Ising tree of five spins with a mode that reaches two spins

With Pauli matrices X, Y, Z, and no cut-off on the quanta, whose energy is the unit,
H = h + a†a + gV(a + a†), g = 1,
h = 0.5(X₁ + X₂ + X₃ + X₄ + X₅) + Z₁Z₂ + Z₂Z₃ + Z₃Z₄ + Z₃Z₅,
V = Z₄ + Z₅.
Enclose the lowest energy E.

Bounds are rounded outwards (lower ones down, upper ones up). Gaps come from the printed numbers.

h has the lowest level −4.496. With |A|² = A†A, dropping |a + gV|² leaves h − V² ≥ −8.322, where
V² = 2 + 2Z₄Z₅.
The bound ignores the commutators
C = [h, V] = −i(Y₄ + Y₅),
D = [V, C] = −2(X₄ + X₅),
C†C = 2 + 2Y₄Y₅.

Eigenstates have ⟨[H, Va]⟩ = ⟨(C − V)a − gV²⟩ = 0. Adding cg times this and its adjoint turns the square into |a + g(1 − c)V − gcC|², and leaves h − g²[(1 + c²)V² − c(1 − c)D + c²C†C]. Its lowest level, a lower bound on E for any c, is at least −8.311 at c = 0.02, −8.308 at 0.03, −8.306 at 0.05, −8.327 at 0.1 and −8.388 at 0.15 (near the best of eleven values tried, 10 ms in all). For c = 0.05 the operator is
h − 1.0025V² + 0.0475D − 0.0025C†C = −2.01 + 0.5(X₁ + X₂ + X₃) + 0.405(X₄ + X₅) + Z₁Z₂ + Z₂Z₃ + Z₃Z₄ + Z₃Z₅ − 0.005Y₄Y₅ − 2.005Z₄Z₅.

The adiabatic bound works with the coordinate q = (a + a†)/2 instead. The zero-point energy of an oscillator of frequency κ gives a†a ≥ (1 − κ²)q² − (1 − κ)/2, and what is left can be minimized at each q. The lowest level of h + 2qV is concave in q, so it lies above its chords, and its slope is at most 4 in size. At q = 0, ±0.4, …, ±2.4 it is at least −4.497, −5.97, −7.528, −9.105, −10.691, −12.282, −13.875. With κ = 0.05 the worst piece is −4.327 − 3.9775q + 0.9975q² − 0.475, at q ≈ 1.994, so E ≥ −8.768. A finer and wider grid gives −8.767 at κ = 0.05, and a coherent state at q = 2 gives E ≤ −8.281.

Ritz gives −5.925 with 1 quantum, −6.768 with 2, −7.672 with 4, −8.224 with 8 and −8.283620 with 16. From below, E ≥ x if every 32×32 pivot Fₙ = h + n − x − (n + 1)g²VFₙ₊₁⁻¹V is positive, where a completed square shows Fₙ ≥ n/2 for large n. With that and Ritz at 36 quanta, E is in [−8.2836312, −8.2836311] (90 ms). Relative to the shift from h's level (≈ 3.79) the gaps are 1.0% (square), 0.59% (commutator) and 13% (adiabatic).

uncertified means | h | V² | D | C†C
lowest level at c = 0 | −4.38 | 3.94 | 0.73 | 1.83
at c = 0.05 | −4.36 | 3.96 | 0.59 | 1.86
Ritz state, with ⟨a†a⟩ ≈ 4.0 | −4.32 | 3.98 | 0.42 | 2.00

As g varies, with the lower bounds on the left:
g | square | commutator (c) | adiabatic (κ) | E | coherent state
0.25 | −4.720 | −4.714 (0.1) | −4.999 (0.55) | [−4.700, −4.699] | −4.680
0.5 | −5.413 | −5.397 (0.1) | −5.795 (0.25) | [−5.368, −5.367] | −5.356
0.75 | −6.610 | −6.592 (0.05) | −7.031 (0.1) | [−6.564, −6.563] | −6.558
1 | −8.322 | −8.306 (0.05) | −8.767 (0.05) | [−8.284, −8.283] | −8.281
1.5 | −13.281 | −13.270 (0.02) | −13.754 (0.05) | [−13.258, −13.257] | −13.256
2 | −20.262 | −20.255 (0.01) | −20.747 (0) | [−20.247, −20.246] | −20.246